A moment hierarchy for spins 5/2 on a polyhedron of 2 triangles and 9 quadrilaterals

All 12 sites have spin s = 5/2. H = Σ J Sᵢ·Sⱼ over 21 bonds:
J = 1 on the path 1–2–…–12, 1–6, 1–8, 2–5, 3–8, 3–9, 4–12, 5–11, 6–11, 7–10, 9–12
It has 2.2×10⁹ states and 12 site symmetries. Enclose its ground-state energy E₀.

Bounds, including those in the coupled state's steps, are rounded outwards (lower ones down, upper ones up). Gaps and percentages come from the printed bounds.

Luttinger–Tisza. As a matrix, J + diag(μ) ⪰ 0 for μ = 2.8 on {1,2,4,7,10,12} and 2.93 on {3,5,6,8,9,11}. Then H + ½Σ μSᵢ² is a sum of squares, and E₀ ≥ −½Σ μ s(s+1) = −½(6×2.8×8.75 + 6×2.93×8.75) ≥ −150.42. With s² instead, unentangled states have ⟨H⟩ ≥ −107.44.

Or split H into solvable pieces and their symmetry images, and add up the minima. S(A) sums the spins on the sites A:
  0.5 S₁·S(2,6,8) ≥ −0.5×(5/2)×(15/2 + 1) = −10.625 [6 images]
  0.5 S(1,7)·S(6,8) ≥ −0.5×5×(5 + 1) = −15; likewise S(2,4)·S(3,5) and S(9,11)·S(10,12)
  0.5 S(3,8,9)² ≥ 0.5×(1/2)×(3/2) = 0.375; likewise S(5,6,11)²
Pairs in several pieces get their full J: 2×0.5 = 1 on 1–2, 1–6 (and pairs equivalent by symmetry). Subtract the squares' s(s+1) terms, 3×8.75 = 26.25. So E₀ ≥ −6×10.625 − 3×15 + 2×0.375 − 26.25 = −134.25. Luttinger–Tisza's optimum would make 0.5 S(1,7)·S(6,8) ≈ −16.9, below its minimum.

From above, couple spins of sizes a and b to c (a ⊗ b → c), step by step. In a coupled state Sᵢ acts as gᵢS(A) (projection theorem), with g = 1 at first. Joining A to B adds the energy K times the product S(A)·S(B), where K = Σ J gᵢgⱼ over the bonds between them:
  Align S(3,5) to 5: g = 1/2.
  Align S(6,8) to 5: g = 1/2.
  Align S(9,11) to 5: g = 1/2.
  S(6,8) with S₇, 5 ⊗ 5/2 → 5/2: product (8.75 − 30 − 8.75)/2 = −15, K = 2×1×(1/2) = 1, energy −15; g scales by (30 − 15)/8.75 = 12/7 and −5/7.
  S₂ with S(6,7,8), 5/2 ⊗ 5/2 → 5: product (30 − 8.75 − 8.75)/2 = 6.25, K = 0, energy 0; g scales by 1/2 and 1/2.
  S₁ with S(2,6,7,8), 5/2 ⊗ 5 → 5/2: product (8.75 − 8.75 − 30)/2 = −15, K = 1×(1/2) + 2×1×(3/7) = 19/14, energy −285/14; g scales by (8.75 − 15)/8.75 = −5/7 and 12/7.
  S(1,2,6,7,8) with S(3,5), 5/2 ⊗ 5 → 5/2: product (8.75 − 8.75 − 30)/2 = −15, K = 2×1×(1/2)×(6/7) + 2×1×(1/2)×(36/49) = 78/49, energy −1170/49; g scales by (8.75 − 15)/8.75 = −5/7 and 12/7.
  S(1,2,3,5,6,7,8) with S₁₂, 5/2 ⊗ 5/2 → 5: product (30 − 8.75 − 8.75)/2 = 6.25, K = 0, energy 0; g scales by 1/2 and 1/2.
  S(1,2,3,5,6,7,8,12) with S₄, 5 ⊗ 5/2 → 5/2: product (8.75 − 30 − 8.75)/2 = −15, K = 2×1×(3/7) + 1×(1/2) = 19/14, energy −285/14; g scales by (30 − 15)/8.75 = 12/7 and −5/7.
  S(9,11) with S₁₀, 5 ⊗ 5/2 → 5/2: product (8.75 − 30 − 8.75)/2 = −15, K = 2×1×(1/2) = 1, energy −15; g scales by (30 − 15)/8.75 = 12/7 and −5/7.
  S(1…8,12) with S(9,10,11), 5/2 ⊗ 5/2 → 0: product (0 − 8.75 − 8.75)/2 = −8.75, K = 2×1×(36/49)×(6/7) + 2×1×(−1080/2401)×(6/7) + 1×(−5/7)×(900/2401) + 2×1×(6/7)×(6/7) > 1.690, energy < −14.78.
So E₀ ≤ −2×15 − 2×285/14 − 1170/49 − 14.78 < −109.37, with S = 0.

Matrix-product states of spin 0 keeping 10, 30, 100 and 300 multiplets (12 s) certify E₀ ≤ −115.24, −119.37, −120.57 and −120.69. From below, minimize ⟨H⟩ over moments that obey ⟨O†O⟩ ≥ 0 for O in a growing span of operators, and two commutator conditions that any ground state meets. Quadratics are Sᵢ·Sⱼ, Sᵢ×Sⱼ and the symmetric traceless tensors SᵢᵃSⱼᵇ (also with i = j). Gaps are relative to the best trial energy, −120.69:
  the identity and the 12 spins, which is Luttinger–Tisza with the best μ (10 moments, <0.1 s): E₀ ≥ −150.41, gap 25%
  + quadratics on the 21 bonds (95 moments, <0.1 s): E₀ ≥ −122.85, gap 1.8%
  + quadratics on 51 pairs within distance 2 (224 moments, 0.1 s): E₀ ≥ −122.03, gap 1.1%
  + quadratics on all 66 pairs (236 moments, 0.2 s): E₀ ≥ −121.86, gap 0.97%
  + ⟨[H, Sᵢ·Sⱼ×Sₖ]⟩ = 0 (236 moments, 0.2 s): E₀ ≥ −121.78, gap 0.90%
  + ⟨[O†, [H, O]]⟩ ≥ 0 (236 moments, 0.6 s): E₀ ≥ −121.57, gap 0.73%
  + Sᵢ(Sⱼ·Sₖ) and Sᵢ·Sⱼ×Sₖ on connected sites (1489 moments, 4 s): E₀ ≥ −120.81, gap 0.099%
So −10.068 ≤ E₀/12 ≤ −10.057. Entanglement gains at least −107.44 + 120.69 = 13.25, and the enclosure's width, 0.12, is 0.91% of that.

The quadratics gain 28.55 in reaching −121.86. That bound falls to −124.31 (9% of the gain lost) without Sᵢ·Sⱼ, falls to −143.35 (75% of the gain lost) without Sᵢ×Sⱼ and barely changes without the tensors.

Uncertified mean ⟨Sᵢ·Sⱼ⟩ in the last relaxation (trial state in brackets), for 57 of the 66 pairs:
  distance 1: −6.05 (−6.04) on 3 pairs like 1–2, −6.81 (−6.81) on 12 pairs like 1–6, −3.48 (−3.47) on 6 pairs like 3–8
  distance 2: 4.28 (4.28) on 12 pairs like 1–3, 5.35 (5.35) on 3 pairs like 1–7, 1.61 (1.60) on 12 pairs like 1–9, 6.10 (6.11) on 3 pairs like 3–5
  distance 3: −3.02 (−3.02) on 6 pairs like 1–4
The pieces' gap of 11% arises as the trial state's unrounded correlations give 0.5 S₁·S(2,6,8) ≈ −9.83 against −10.625, 0.5 S(1,7)·S(6,8) ≈ −13.6 against −15 and 0.5 S(3,8,9)² ≈ 2.7 against 0.375.

With ⟨H⟩ at most the trial energy, quadratics and commutators certify that in any ground state ⟨Sᵢ·Sⱼ⟩, averaged over the 6 pairs like 3–8, is in [−3.65, −3.34], out of [−8.75, 6.25]. Likewise S(S+1) ≤ 3.6, so the total spin is at most 1.